Two bosons on a ring with a sideways force

Two bosons (ħ = m = 1) move in the continuum on a ring of circumference 6, with −3 ≤ x ≤ 3, in the potential v(x) = −0.5 cos(πx/3). They have the softened dipolar repulsion w(r) = 0.5/(r² + 0.5625)^(3/2) along the chord r = (6/π)|sin(πΔx/6)|. E is the lowest level without flux. What does a flux Φ of half a quantum do?

Bounds, including those on w and one-particle levels, are rounded outwards (lower ones down, upper ones up). Gaps come from the printed numbers.

The lowest one-particle levels are:
Φ | orbital | free wavenumber | energy to first order in v | certified at least
0 | 1 | 0 | 0 + 0 | −0.179
0 | 2, 3 | ±(1/3)π | 0.548 + 0 ± 0 | 0.510, 0.688
0 | 4, 5 | ±(2/3)π | 2.193 + 0 ± 0 | 2.207, 2.209
½ | 1, 2 | ±(1/6)π | 0.137 + 0 ± 0.250 | −0.159, 0.317
Dropping w gives E ≥ −2 × 0.179 = −0.358, and w ≥ w(6/π) ≥ 0.057 raises that to −0.301.

A preliminary trial state gives E ≤ 0.02. Bazley's inequality w ≥ P[P(w + c)⁻¹P]⁻¹P − c holds for any projection P and shift c > 0. If P keeps the orbital products with energy under the cutoff 0.02 + c, all others stay at or above 0.02, and a finite matrix gives the bound. For the orbitals (1,1) alone, ⟨w⟩ ≈ 0.457 would become 1/1.665 − 0.3 ≈ 0.301 at c = 0.3. The cutoff 0.32 keeps one state and gives −0.057. The final trial state's main configurations in the first eight orbitals have these uncertified weights.
orbitals | energy | in that matrix's lowest state | in the final trial state
(1,1) | −2 × 0.179 = −0.358 | 1.0000 | 0.9330
(1,3) | −0.179 + 0.688 = 0.509 | left out | 0.0429
(2,2) | 2 × 0.510 = 1.020 | left out | 0.0182
(3,3) | 2 × 0.688 = 1.376 | left out | 0.0037
(2,4) | 0.510 + 2.207 = 2.717 | left out | 0.0007
(1,5) | −0.179 + 2.209 = 2.030 | left out | 0.0006
(3,5) | 0.688 + 2.209 = 2.897 | left out | 0.0004
all others | – | under 0.0005 | 0.0005

Rayleigh–Ritz gives upper bounds, and gaps are relative to w's effect, 0.378.
c | cutoff | states | lower | upper | gap | time
0.3 | 0.32 | 1 | −0.06 | 0.11 | 45% | 40 ms
1 | 1.02 | 3 | 0.002 | 0.063 | 16% | 40 ms
3 | 3.02 | 12 | 0.0173 | 0.0231 | 1.5% | 40 ms
10 | 10.02 | 34 | 0.01981 | 0.02004 | 0.061% | 50 ms
30 | 30.02 | 94 | 0.0198961 | 0.0199010 | 0.0013% | 70 ms
So 0.0198961 ≤ E ≤ 0.0199010. The trial state has ⟨w⟩ ≈ 0.300 and largest natural occupations 1.947, 0.038, 0.015, under 0.001.

The same method encloses the other state.
state | bound without w | main orbitals and weight | lower | upper | minus E
lowest level at Φ = ½ | −0.318 | (1,1), 95% | 0.1099583 | 0.1099654 | [0.0900573, 0.0900693]
The flux raises the ground state by between 0.0900573 and 0.0900693.

Other repulsions give:
w | ground state at Φ = 0 | at Φ = ½ | shift
0.05/(r² + 0.5625)^(3/2) | [−0.31207, −0.31206] | [−0.26786, −0.26785] | [0.04420, 0.04422]
0.125/(r² + 0.5625)^(3/2) | [−0.24774, −0.24773] | [−0.19702, −0.19701] | [0.05071, 0.05073]
0.25/(r² + 0.5625)^(3/2) | [−0.14868, −0.14867] | [−0.08589, −0.08588] | [0.06278, 0.06280]
0.75/(r² + 0.5625)^(3/2) | [0.15412, 0.15413] | [0.27197, 0.27199] | [0.11784, 0.11787]